CH⁶⁺ at a bond length of 2.5, lowest δ state: a two-sided bound from Temple's inequality, and the terms that raise the lower bound

An electron moves around two fixed nuclei on the z axis: A, of charge 6, at z = −1.25, and B, of charge 1, at z = 1.25. Its distances are a from A and b from B. E is the lowest level with angular momentum 2 about the z axis. In atomic units, without the constant Coulomb energy between A and B,
  H = −∇²/2 + V, with V = −6/a − 1/b.
The task is to bound E from both sides, without a basis set. Proved bounds are rounded outwards at each step, starting from unrounded values. The window and the final percentages come from the printed energies, and a number after “at most” is rounded up.

Use the prolate spheroidal coordinates λ = 2(a + b)/5 and μ = 2(a − b)/5, and let p = λ² − μ², so that λ ≥ 1, −1 ≤ μ ≤ 1 and V = 4μ/p − 28λ/(5p). The lowest state is unique and has no nodes beyond those that its symmetry forces, so it is χ times a function of λ and μ, where χ = (x + iy)². As ∇²χ = 0, ∇²(χf) = χΔf, where Δf = ∇²f + 2∇χ·∇f/χ. Then
  |∇λ|² = 16(λ² − 1)/(25p), |∇μ|² = 16(1 − μ²)/(25p), ∇λ·∇μ = 0, Δλ = 96λ/(25p), Δμ = −96μ/(25p).

Let E₁ be the next level among states of this form, or the start of their continuum if there is none. On these states (H − E)(H − E₁) ≥ 0, as no level lies between. For a trial state with mean ⟨H⟩ < E₁ and variance σ² = ⟨H²⟩ − ⟨H⟩², that gives
  ⟨H⟩ − σ²/(E₁ − ⟨H⟩) ≤ E ≤ ⟨H⟩ (Temple's inequality).
E₁ may be replaced by a proved lower bound that is still above ⟨H⟩, but not by a variational estimate, which is too high. So first bound E₁ from below.

Give the nuclei shares κ₁ and κ₂ of the kinetic energy, with κ₁ + κ₂ = 1. The two parts are hydrogen-like, with levels −18/(κ₁n²) and −1/(2κ₂n²) for n ≥ 3. At the best split, these add up to −(6/n₁ + 1/n₂)²/2. By Weyl's inequality, n₁ = n₂ = 3 bounds the lowest level, and n₁ = 4, n₂ = 3 the second. This proves E₁ ≥ −121/72 ≥ −1.681.

That argument ignores how much the two nuclei's lowest orbitals overlap. The Birman–Schwinger principle uses it. Let T = (k² − ∇²)/2. The eigenvalues of T⁻¹(1/a) are 1/(kn) for n ≥ 3, and the largest belongs to the Sturmian χ exp(−ka). So in the inner product ⟨f|T|g⟩,
  kT⁻¹(6/a + 1/b) ≤ 7/4 + (6Π₁ + Π₂)/12,
where Π₁ and Π₂ project on the two nuclei's Sturmians. Their overlap is O = (1 + w + 2w²/5 + w³/15) exp(−w), with w = 2.5k, so the second largest eigenvalue of 6Π₁ + Π₂ is Λ = 3.5 − √(6.25 + 6O²). At most one level lies below −k²/2 if 7/4 + Λ/12 ≤ k. Iterate, working from unrounded values and rounding k up:
  k | O | Λ | 7/4 + Λ/12
  1.84 | 0.2066 | 0.9493 | 1.8291
  1.83 | 0.2095 | 0.9479 | 1.8290
The condition holds at k = 1.83, which proves E₁ ≥ −1.675.

The better of these is E₁ ≥ −1.675. Now take ψ = χP exp(−S). For any function g,
  H(χg exp(−S)) = χ(Wg + ∇S·∇g − Δg/2) exp(−S), with W = V + ΔS/2 − |∇S|²/2.
The variance is the mean square of Hψ/ψ − ⟨H⟩, the deviation of the local energy. Each round shows how much of it lies in a few regions, but chooses its term by scanning a fixed list of 18 terms for P and 3 for S. A constant in a denominator is tried at two values, and the better is used. Terms are ranked by the lower bound that they give. The best term, one of the next four, the one with the lowest ⟨H⟩ and a few drawn at random are shortlisted and optimized more thoroughly, and the best of them is kept. A large variational calculation, which is no part of the proof, is done first to set the regions and the constants, to measure gains and to judge when to stop.
The tables below are only computed. Those of the shortlists use unrounded values, and leave out near-ties with the best. For each state that is kept, P is optimized again after S is rounded, and ⟨H⟩ and σ² are enclosed by quadrature with rigorous error bounds.

Start with S = 2.6λ + 2.38μ and P = 1. The local energy is
  W = −2.1632(λ² − 1)/p − 1.812608(1 − μ²)/p − 0.608λ/p − 0.5696μ/p,
so its mean and variance follow from those of its terms, which are shown rounded:
  term | mean | covariances with the terms so far
  (λ² − 1)/p | 0.744774 | 0.021942
  (1 − μ²)/p | 0.255226 | −0.021942, 0.021942
  λ/p | 0.645471 | −0.019448, 0.019448, 0.043931
  μ/p | −0.202479 | 0.005472, −0.005472, −0.032551, 0.032579
Then ⟨H⟩ ≈ −2.350834 and σ² ≤ 8.56×10⁻⁴. Temple's correction is at most 8.56×10⁻⁴/0.675 ≤ 0.00127, which proves −2.35211 ≤ E ≤ −2.35083.

Round 1. Of five regions, which may overlap, those with the most variance are:
  region | probability | share of σ² | mean deviation there
  a < 1 | 12% | 10% | within ±0.0005
  λ > 2.57 | 8% | 12% | 0.034
  μ > −0.1 | 8% | 66% | −0.059
With S = αλ + βμ, some shortlisted terms for P have these values of ∇S·∇g − Δg/2:
  g = μ⁴: (96(3μ⁴ − μ²) + 64β(μ³ − μ⁵))/(25p)
  g = μ⁵: (80(5μ⁵ − 2μ³) + 80β(μ⁴ − μ⁶))/(25p)
  g = μ²: (16(7μ² − 1) + 32β(μ − μ³))/(25p)
  g = λμ²: (16λ(4μ² − 1) + 32βλ(μ − μ³) + 16αμ²(λ² − 1))/(25p)
With all the parameters optimized again for each shortlisted term:
  term | its coefficient | ⟨H⟩ | σ² | lower bound
  μ⁴ in P | 0.035 | −2.3511055 | 4.95×10⁻⁴ | −2.351838
  μ⁵ in P | −0.025 | −2.3510490 | 5.84×10⁻⁴ | −2.351913
  μ² in P | 0.10 | −2.3512595 | 1.87×10⁻⁴ | −2.351537
  λμ² in P | 0.049 | −2.3511061 | 3.97×10⁻⁴ | −2.351693
  μ³ in S | 0.045 | −2.3511337 | 4.45×10⁻⁴ | −2.351792
Keep μ² in P. Rounded, S = 2.605λ + 2.25μ and P = 1 + 0.1μ².
Then ⟨H⟩ ≈ −2.3512584 and σ² ≤ 1.89×10⁻⁴. Temple's correction is at most 1.89×10⁻⁴/0.676 ≤ 2.80×10⁻⁴, which proves −2.351539 ≤ E ≤ −2.351258.

Round 2. Of five regions, which may overlap, those with the most variance are:
  region | probability | share of σ² | mean deviation there
  a < 1 | 12% | 13% | −0.003
  λ > 2.57 | 8% | 41% | 0.030
  μ > −0.1 | 9% | 17% | within ±0.0005
With S = αλ + βμ, some shortlisted terms for P have these values of ∇S·∇g − Δg/2:
  g = μ⁶: (48(11μ⁶ − 5μ⁴) + 96β(μ⁵ − μ⁷))/(25p)
  g = 1/(1 + λ): (16α(1 − λ²)/(1 + λ)² + 48λ/(1 + λ)² + 16(1 − λ²)/(1 + λ)³)/(25p)
  g = 1/(5 + λ − μ): (48(λ + μ)/(5 + λ − μ)² + 16α(1 − λ²)/(5 + λ − μ)² + 16β(1 − μ²)/(5 + λ − μ)² + 16(μ² − λ²)/(5 + λ − μ)³)/(25p)
  g = 1/λ²: (48/λ⁴ + 32α/λ³ + 48/λ² − 32α/λ)/(25p)
With all the parameters optimized again for each shortlisted term:
  term | its coefficient | ⟨H⟩ | σ² | lower bound
  μ⁶ in P | −0.0071 | −2.3512618 | 1.79×10⁻⁴ | −2.351527
  μ² in S | 0.087 | −2.3512632 | 1.75×10⁻⁴ | −2.351523
  1/(1 + λ) in P | −0.32 | −2.3513736 | 2.94×10⁻⁵ | −2.351417
  1/(5 + λ − μ) in P | −2.1 | −2.3512985 | 1.22×10⁻⁴ | −2.351479
  1/λ² in P | −0.037 | −2.3513594 | 4.99×10⁻⁵ | −2.351433
Keep 1/(1 + λ) in P. Rounded, S = 2.663λ + 2.25μ and P = 1 + 0.088μ² − 0.32/(1 + λ).
Then ⟨H⟩ ≈ −2.35137324 and σ² ≤ 3.01×10⁻⁵. Temple's correction is at most 3.01×10⁻⁵/0.676 ≤ 4.46×10⁻⁵, which proves −2.3514179 ≤ E ≤ −2.3513732.

Round 3. Of five regions, which may overlap, those with the most variance are:
  region | probability | share of σ² | mean deviation there
  a < 1 | 12% | 13% | −0.0011
  b < 1 | under 0.5% | 28% | −0.12
  μ > −0.1 | 9% | 68% | within ±0.0005
With S = αλ + βμ, some shortlisted terms for P have these values of ∇S·∇g − Δg/2:
  g = μ³: (48(4μ³ − μ) + 48β(μ² − μ⁴))/(25p)
  g = λμ: (16αμ(λ² − 1) + 16βλ(1 − μ²))/(25p)
  g = μ: (16β(1 − μ²) + 48μ)/(25p)
With all the parameters optimized again for each shortlisted term:
  term | its coefficient | ⟨H⟩ | σ² | lower bound
  μ² in S | 0.075 | −2.35137415 | 2.27×10⁻⁵ | −2.3514077
  μ³ in P | 0.023 | −2.35138041 | 7.48×10⁻⁶ | −2.3513915
  λμ in P | −0.012 | −2.35137240 | 2.69×10⁻⁵ | −2.3514121
  μ⁶ in P | −0.0060 | −2.35137645 | 2.14×10⁻⁵ | −2.3514081
  μ in P | −0.15 | −2.35136940 | 2.15×10⁻⁵ | −2.3514011
Keep μ³ in P. Rounded, S = 2.663λ + 2.24μ and P = 1 + 0.118μ² − 0.32/(1 + λ) + 0.023μ³.
Then ⟨H⟩ ≈ −2.35138027 and σ² ≤ 7.68×10⁻⁶. Temple's correction is at most 7.68×10⁻⁶/0.676 ≤ 1.14×10⁻⁵, which proves −2.3513917 ≤ E ≤ −2.3513802.

Round 4. Of five regions, which may overlap, those with the most variance are:
  region | probability | share of σ² | mean deviation there
  λ > 2.57 | 7% | 21% | 0.0038
  μ < −0.8 | 10% | 20% | −0.0027
  μ > −0.1 | 9% | 40% | 0.0019
With S = αλ + βμ, some shortlisted terms for P have these values of ∇S·∇g − Δg/2:
  g = λ²: (16 − 32αλ − 112λ² + 32αλ³)/(25p)
  g = 1/(1 + λ − μ): (48(λ + μ)/(1 + λ − μ)² + 16α(1 − λ²)/(1 + λ − μ)² + 16β(1 − μ²)/(1 + λ − μ)² + 16(μ² − λ²)/(1 + λ − μ)³)/(25p)
  g = λμ⁴: (48λ(5μ⁴ − 2μ²) + 64βλ(μ³ − μ⁵) + 16αμ⁴(λ² − 1))/(25p)
With all the parameters optimized again for each shortlisted term:
  term | its coefficient | ⟨H⟩ | σ² | lower bound
  μ² in S | −0.097 | −2.35138226 | 3.42×10⁻⁶ | −2.3513873
  μ⁴ in S | −0.014 | −2.35138140 | 3.85×10⁻⁶ | −2.3513871
  λ² in P | −0.0057 | −2.35138271 | 4.17×10⁻⁶ | −2.3513889
  1/(1 + λ − μ) in P | 0.044 | −2.35138131 | 6.13×10⁻⁶ | −2.3513904
  λμ⁴ in P | 0.0063 | −2.35138230 | 3.15×10⁻⁶ | −2.3513870
Keep λμ⁴ in P, although λ² in P gives a lower ⟨H⟩. Rounded, S = 2.665λ + 2.241μ and P = 1 + 0.122μ² − 0.32/(1 + λ) + 0.035μ³ + 0.006λμ⁴.
Then ⟨H⟩ ≈ −2.351382373 and σ² ≤ 3.14×10⁻⁶. Temple's correction is at most 3.14×10⁻⁶/0.676 ≤ 4.65×10⁻⁶, which proves −2.35138703 ≤ E ≤ −2.35138237.
The last table's best bound is within the search's tolerance of the large calculation's E, so stop here.

The window is 4.7×10⁻⁶ wide, at most 2.0×10⁻⁶ of the binding energy below the continuum for this symmetry at 0. The large variational calculation gives E ≈ −2.35138368 and E₁ ≤ −1.461 (computed). So 72% of the window lies below E, and a better bound on E₁ could cut Temple's correction by at most 25%.